Exact dimer ground states of a spin-(1, 1, ½) chain with one dimer and a lone spin per cell

Each cell n ∈ ℤ has spins aₙ, bₙ and cₙ of lengths 1, 1 and ½ (ħ = 1), in that order. With Tₙ = aₙ + bₙ,

H = D + λV, D = Σₙ 0.5 Tₙ², V = Σₙ [bₙ·Tₙ₊₁ + cₙ·Tₙ₊₁ + cₙ·Tₙ + cₙ₊₁·Tₙ].

Singlets on these dimers have energy 0. Bracket the range −λ₋ ≤ λ ≤ λ₊ in which no state is lower.

Bounds are rounded outwards (lower ones down, upper ones up), but values after ≈ are rounded to the nearest. Percentages come from the printed bounds.

If C is a spin, or a sum of spins, outside a dimer of total spin T, and has length at most ℓ, then −r T²/2 ≤ C·T ≤ ℓ T²/2, with r = 1 for ℓ = ½ and ℓ + 1 otherwise, the triplet being the worst case. H ≥ 0 as long as each dimer's term in D pays for its terms in λV.

For λ > 0, the terms of V, grouped by dimer, obey (bₙ₋₁ + cₙ₋₁ + cₙ + cₙ₊₁)·Tₙ ≥ −(7/2) Tₙ²/2, so λ₊ ≥ 2/7.

Any state with ⟨λV⟩ < 0 wins once |λ| > ⟨D⟩/|⟨V⟩|. Trial states that gained little or nothing are left out. As a product state that repeats every two cells, couple b₁ + c₁ (spin 3/2) with a₁ to total spin ½, pointing up, so that ⟨a₁·b₁⟩ = −5/3, ⟨a₁·c₁⟩ = −5/6, ⟨bᶻ₁⟩ = 5/9, ⟨cᶻ₁⟩ = 5/18 and ⟨aᶻ₁⟩ = −1/3; likewise b₂ + c₂ with a₂, pointing down. Per cell this has ⟨D⟩ = 1/3 and ⟨V⟩ = −47/81, so λ₊ ≤ 27/47 ≈ 0.5745. The best state of a finite run, with singlets and unpolarized lone spins elsewhere, gives λ₊ ≤ 1/2 on c₁…c₂ (total spin 0), 0.3949 on a₁…c₂ (0), 0.3898 on c₁…c₃ (½) and 0.3414 on a₁…c₃ (½). Matrix-product states of bond dimension χ give λ₊ ≤ 0.3819/1.1297 ≤ 0.3381 (χ = 8) and 0.3909/1.1639 ≤ 0.3359 (χ = 16). Sharing each term among its copies in a cluster, equally or optimally, gives these lower bounds on λ₊:

best cluster tried of each length | equal shares | optimized | short of 0.3359 by | time
a₁…c₂ | 0.233 | 0.259 | 23% | 0.05 s
c₁…c₃ | 0.275 | 0.288 | 14% | 0.08 s
b₁…c₃ | 0.232 | 0.309 | 8.0% | 0.3 s
a₁…c₃ | 0.2469 | 0.310 | 7.7% | 4 s

So 0.31 ≤ λ₊ ≤ 0.3359. The lower bound comes from the row a₁…c₃, and the upper from the state with χ = 16, by separate certificates that are not printed.

For λ < 0, the terms of −V, grouped by dimer, obey −(bₙ₋₁ + cₙ₋₁ + cₙ + cₙ₊₁)·Tₙ ≥ −(5/2) Tₙ²/2, so λ₋ ≥ 2/5. H is also the sum of the translates of

0.22 T₂² + 0.28 T₃² + λ[b₂·T₃ + 0.4 c₁·T₂ + 0.6 c₂·T₃ + 0.58 c₂·T₂ + 0.42 c₃·T₃ + c₃·T₂],

which on c₁…c₃ first turns negative at |λ| = 0.4722 for total spin 3/2, 0.4420 for 5/2, 0.4420 for 7/2 and 0.5387 for 9/2 (and no sooner for any other), so λ₋ ≥ 0.442.

As a product state that repeats every cell, point a₁, b₁, c₁ up. Per cell this has ⟨D⟩ = 3 and ⟨V⟩ = 5, so λ₋ ≤ 3/5. Finite runs give λ₋ ≤ 0.5124 on a₁…c₃ (total spin 5/2). Matrix-product states give λ₋ ≤ 1.1129/2.3810 ≤ 0.4675 (χ = 4), 0.9019/1.9535 ≤ 0.4617 (χ = 8) and 0.8333/1.8091 ≤ 0.4607 (χ = 16). Clusters give these lower bounds on λ₋:

best cluster tried of each length | equal shares | optimized | short of 0.4607 by | time
a₁…c₂ | 0.374 | 0.441 | 4.3% | 0.05 s
c₁…c₃ | 0.418 | 0.442 | 4.1% | 0.07 s
a₁…b₃ | 0.418 | 0.4513 | 2.0% | 0.7 s
a₁…c₃ | 0.368 | 0.4514 | 2.0% | 3 s

So 0.4514 ≤ λ₋ ≤ 0.4607. The lower bound comes from the row a₁…c₃, and the upper from the state with χ = 16, by separate certificates that are not printed.